Density-matrix conditions for a ring of 6 sites in the Hubbard model

The six sites have one orbital each, and the six bonds are 1–2–3–4–5–6 and 1–6. The Hamiltonian is H = −t Σ hᵢⱼ + U Σ nᵢ↑nᵢ↓, where hᵢⱼ = Σσ (c†ᵢσ cⱼσ + h.c.) hops along a bond. Here t = 1 and U = 8, so energies are in units of t.

We bound E₀, the lowest energy of this finite lattice model with five electrons and any spin, by minimizing ⟨H⟩ under conditions that every two-electron density matrix obeys. The dual solutions are verified in interval arithmetic.

Bounds are rounded outwards (lower ones down, upper ones up, after a tiny safety margin that can shift even round values). Gaps, gains and their percentages come from the printed numbers, and those marked ≤ are rounded up.

The one-electron levels are ±2 and ±1 (twice), so five free electrons leave an open shell, with three in the two orbitals at −1. The best determinant found gives E₀ ≤ −2.438 and a Lanczos vector of spin 1/2 over 300 determinants gives E₀ ≤ −3.369, a correlation energy of 0.931.

Averaged over spin rotations and the 12 permutations of the sites that preserve H, the one- and two-electron density matrices have 50 distinct entries, which fix ⟨H⟩ and are tied by ⟨Σnᵢ⟩ = 5 and ⟨c†c(Σnᵢ − 5)⟩ = 0. Condition D asks for ⟨A†A⟩ ≥ 0 for every combination A of products cc, which gives blocks of 21 singlet and 15 triplet pairs. Alone, it lets all 10 electron pairs take the ground state of two electrons with the one-body terms divided by 4. That energy is at least −0.8759 for a singlet and −0.7501 for a triplet, so E₀ ≥ 10×(−0.8759) = −8.7590. This puts 4.04 electrons in one orbital.

Q does the same for c†c†, and G for c†c less a constant, with 36 charge and 36 spin operators. T1 and T2 ask for ⟨A†A + AA†⟩ ≥ 0 with A made of ccc or of c†cc, in which three-electron terms cancel; T2 has 216 spin-½ and 90 spin-3/2 operators. Symmetry splits the blocks further.

conditions | largest block | seconds | E₀ ≥ | gap/correlation energy
DQ | 8 | 0.03 | −5.128 | 189%
DG | 10 | 0.04 | −4.273 | 97%
DQG | 10 | 0.04 | −4.165 | 85%
DQG + T1 | 18 | 0.08 | −3.792 | 45%
DQG + T2 terms within a bond | 11 | 0.06 | −4.008 | 69%
DQG + T2 terms on any two sites | 26 | 0.09 | −3.774 | 44%
DQG + T1 + T2 | 56 | 0.3 | −3.578 | 22%
DQG at Sᶻ = ½, without the spin average | 20 | 0.1 | −4.043 | 72%

The optima found violate the missing conditions by these lowest eigenvalues, for A with a unit vector of coefficients over distinct products of spin orbitals.

optimum | Q (singlet, triplet) | G (charge, spin) | T1 (spin ½, 3/2) | T2 (spin ½, 3/2)
D | −1.2, −1.2 | −1.7, −6.1 | −1.5, −1.5 | −6.1, −6.1
DQ | imposed | −0.24, −0.26 | −0.12, −0.090 | −0.36, −0.36
DG | −0.095, ≥ 0 | imposed | −0.13, −0.032 | −0.16, −0.084
DQG | imposed | imposed | −0.095, −0.025 | −0.11, −0.056
DQG + T1 | imposed | imposed | imposed | −0.035, −0.035

A most violated T2 operator at the DQG optimum has 3%, 56% and 41% of its weight on one, two and three sites. Of the 0.587 that T1 and T2 gain together, T1 alone brings 64% and T2 within bonds 27%. Taking one block out of DQG lowers its unrounded bound by 1.352 for D's singlets, 0.259 for G's spin block, 0.108 for Q's singlets, 0.040 for D's triplets and 0.028 for G's charge block, and by under 0.001 for Q's triplets. Some of the uncertified optimal moments compare with the symmetry-averaged trial state's as follows.

moment | DQ | DQG | all five | trial state
⟨n₁↑n₁↓⟩ | 0.009 | 0.015 | 0.025 | 0.025
⟨h₁₂⟩ | 0.928 | 0.811 | 0.794 | 0.765
⟨S₁·S₂⟩ | −0.432 | −0.256 | −0.252 | −0.238
natural occupation 2 | 1.321 | 1.226 | 1.224 | 1.261
natural occupation 3 | 1.321 | 1.226 | 1.224 | 1.261
natural occupation 4 | 0.179 | 0.293 | 0.314 | 0.321

As the electron number N varies, the first three rungs give these lower bounds.

N | best determinant | trial spin | E₀ ≤ | DQ | DG | DQG | last gap/correlation energy
2 | −3.15563 | 0 | −3.59840 | −3.59842 | −3.59842 | −3.59842 | ≤0.01%
3 | −3.999 | 1/2 | −4.060 | −4.487 | −4.276 | −4.275 | 352%
4 | −3.324 | 1 | −4.207 | −5.096 | −4.671 | −4.613 | 46%
5 | −2.438 | 1/2 | −3.369 | −5.128 | −4.273 | −4.165 | 85%
6 | −1.477 | 0 | −2.048 | −3.753 | −2.388 | −2.354 | 54%
7 | 5.562 | 1/2 | 4.631 | 2.872 | 2.324 | 3.835 | 85%